Cutting a benzenoid C₂₄H₁₄ hydrocarbon of six rings into fragments: lower bounds in the Hubbard model

The molecule is C₂₄H₁₄, with the SMILES c1ccc2c(c1)cc1ccc3c4ccccc4cc4ccc2c1c43. Its 24 carbons, numbered in that order, have one π orbital each, and the 29 bonds are 1–2–3–4–5–6, 7–8–…–24, 1–6, 4–22, 5–7, 8–23, 11–24, 12–17 and 19–24. The Hamiltonian is H = −t Σ hᵢⱼ + U Σ nᵢ↑nᵢ↓, where hᵢⱼ = Σσ (c†ᵢσ cⱼσ + h.c.) hops along a bond. Here t = 1 and U = 6, so energies are in units of t.

We bound E₀, the lowest energy of this finite lattice model with 24 π electrons, using interacting pieces of at most six atoms.

Bounds are rounded outwards (lower ones down, upper ones up, after a tiny safety margin that can shift even round values). Gaps and percentages come from the printed numbers.

From above, the best determinant found, which breaks spin symmetry with |n↑ − n↓| up to 0.89, gives −9.287 and a matrix-product state of bond dimension 300 gives E₀ ≤ −11.665, with a hopping energy of −21.7. For a lower bound, put xᵢ = nᵢ − 1 and qᵢ = xᵢ²/2. Since Σxᵢ = 0, the on-site terms equal 6Σqᵢ. If H is cut into pieces, E₀ is at least the sum of their lowest eigenvalues, each taken over all electron numbers N and spins S (Anderson's bound).

Start with the bonds. Each term is shared equally among those of the 29 pieces that contain it. Like pieces share a row.

piece | how many | N, S | energy ≥
−h₁₂ + 3(q₁ + q₂) | 8 | 2, 0 | −1.0001
−h₃₄ + 3q₃ + 2q₄ | 12 | 2, 0 | −1.1085
−h₄₅ + 2(q₄ + q₅) | 9 | 2, 0 | −1.2361

So E₀ ≥ −8×1.0001 − 12×1.1085 − 9×1.2361 = −32.4277. The pieces' ground states disagree: ⟨q₄⟩ is 0.117 in {3, 4} but 0.138 in {4, 22} (the symmetry-averaged trial state has 0.080). Moving a little of a term to the piece where it contributes the higher energy raises the sum.

The next table tunes the shares, then adds a free-electron piece that spans the whole graph (its minimum is −Σ|one-electron levels|), and then lets overlapping pieces trade terms Sᵢ·Sⱼ, xᵢxⱼ and longer hops that cancel in the sum.

pieces | how many | atoms in each | equal | tuned | free piece | trades | gap/hopping energy | seconds
bonds | 29 | 2 | −32.43 | −32.27 | −26.16 | −26.16 | 67% | 3.0
stars (an atom and its neighbours) | 24 | 3–4 | −18.37 | −15.04 | −15.04 | −14.93 | 15% | 5.1
connected triples | 44 | 3 | −20.63 | −18.08 | −18.07 | −18.03 | 29% | 8.5
hexagons | 6 | 6 | −15.75 | −15.60 | −15.60 | −15.58 | 18% | 8.6
connected sets of four | 78 | 4 | −20.12 | −14.61 | −14.61 | −14.14 | 11% | 71
bonds with all their neighbours | 29 | 4–6 | −17.60 | −13.90 | −13.90 | −13.47 | 8.3% | 68

For the bonds with all their neighbours, the three steps remove 62%, 0% and 7% of the equal shares' gap. The stars end above the hexagons, although the latter have up to six atoms.

Here is a whole certificate on the stars, with the shares from the column “tuned” rounded. Copies are images under the twofold symmetry of H. A piece's slack is its mean in the symmetry-averaged trial state less its bound.

piece | copies | N, S | energy ≥ | slack
−0.5h₁₂ − 0.6h₂₃ − 0.1q₁ + 5.4q₂ + 1.2q₃ | 2 | 3, 1/2 | −0.598 | 0.106
−0.5h₁₂ − 0.6h₁₆ + 5.4q₁ − 0.1q₂ + 1.3q₆ | 2 | 3, 1/2 | −0.591 | 0.101
−0.4h₁₆ − 0.3h₅₆ + 0.7q₁ − 0.1q₅ + 3.8q₆ | 2 | 2, 0 or 4, 0 | −0.379 | 0.087
−0.4h₂₃ − 0.3h₃₄ + 0.7q₂ + 3.6q₃ − 0.1q₄ | 2 | 2, 0 or 4, 0 | −0.392 | 0.086
−0.7h₃₄ − 0.5(h₄₅ + h₄,₂₂) + 1.2q₃ + 6.2q₄ − 0.1q₅ + 0.1q₂₂ | 2 | 3, 1/2 or 5, 1/2 | −0.854 | 0.226
−0.5h₄₅ − 0.7h₅₆ − 0.8h₅₇ − 0.1q₄ + 6.1q₅ + 0.9q₆ + 1.8q₇ | 2 | 4, 1 | −1.019 | 0.239
−0.5(h₄,₂₂ + h₂₂,₂₃) − 0.6h₂₁,₂₂ + 0.8q₂₁ + 5.7q₂₂ + 0.2q₂₃ | 2 | 4, 1 | −0.810 | 0.220
−0.2(h₅₇ + h₇₈) + 0.1q₅ + 2.3q₇ | 2 | 3, 1/2 | −0.219 | 0.064
−0.8h₇₈ − 0.6(h₈₉ + h₈,₂₃) + 1.9q₇ + 6.2q₈ + 0.6q₉ − 0.1q₂₃ | 2 | 4, 1 | −1.021 | 0.226
−0.4h₈₉ − 0.5h₉,₁₀ − 0.1q₈ + 4.3q₉ + 0.9q₁₀ | 2 | 3, 1/2 | −0.507 | 0.099
−0.4h₈,₂₃ − 0.5(h₂₂,₂₃ + h₂₃,₂₄) − 0.1q₈ + 0.3q₂₂ + 5.5q₂₃ + 0.4q₂₄ | 2 | 3, 1/2 or 5, 1/2 | −0.699 | 0.205
−0.5h₉,₁₀ − 0.4h₁₀,₁₁ + 1.1q₉ + 4.3q₁₀ − 0.1q₁₁ | 2 | 3, 1/2 | −0.492 | 0.089

So E₀ ≥ −2×0.598 − 2×0.591 − 2×0.379 − 2×0.392 − 2×0.854 − 2×1.019 − 2×0.810 − 2×0.219 − 2×1.021 − 2×0.507 − 2×0.699 − 2×0.492 = −15.162. The slacks of all copies add up to 3.496, which is this certificate's gap up to rounding, and 14% of that lies in the piece on {4, 5, 6, 7} and its image. The best entry in the table of all the cuts gives −13.47 ≤ E₀ ≤ −11.665.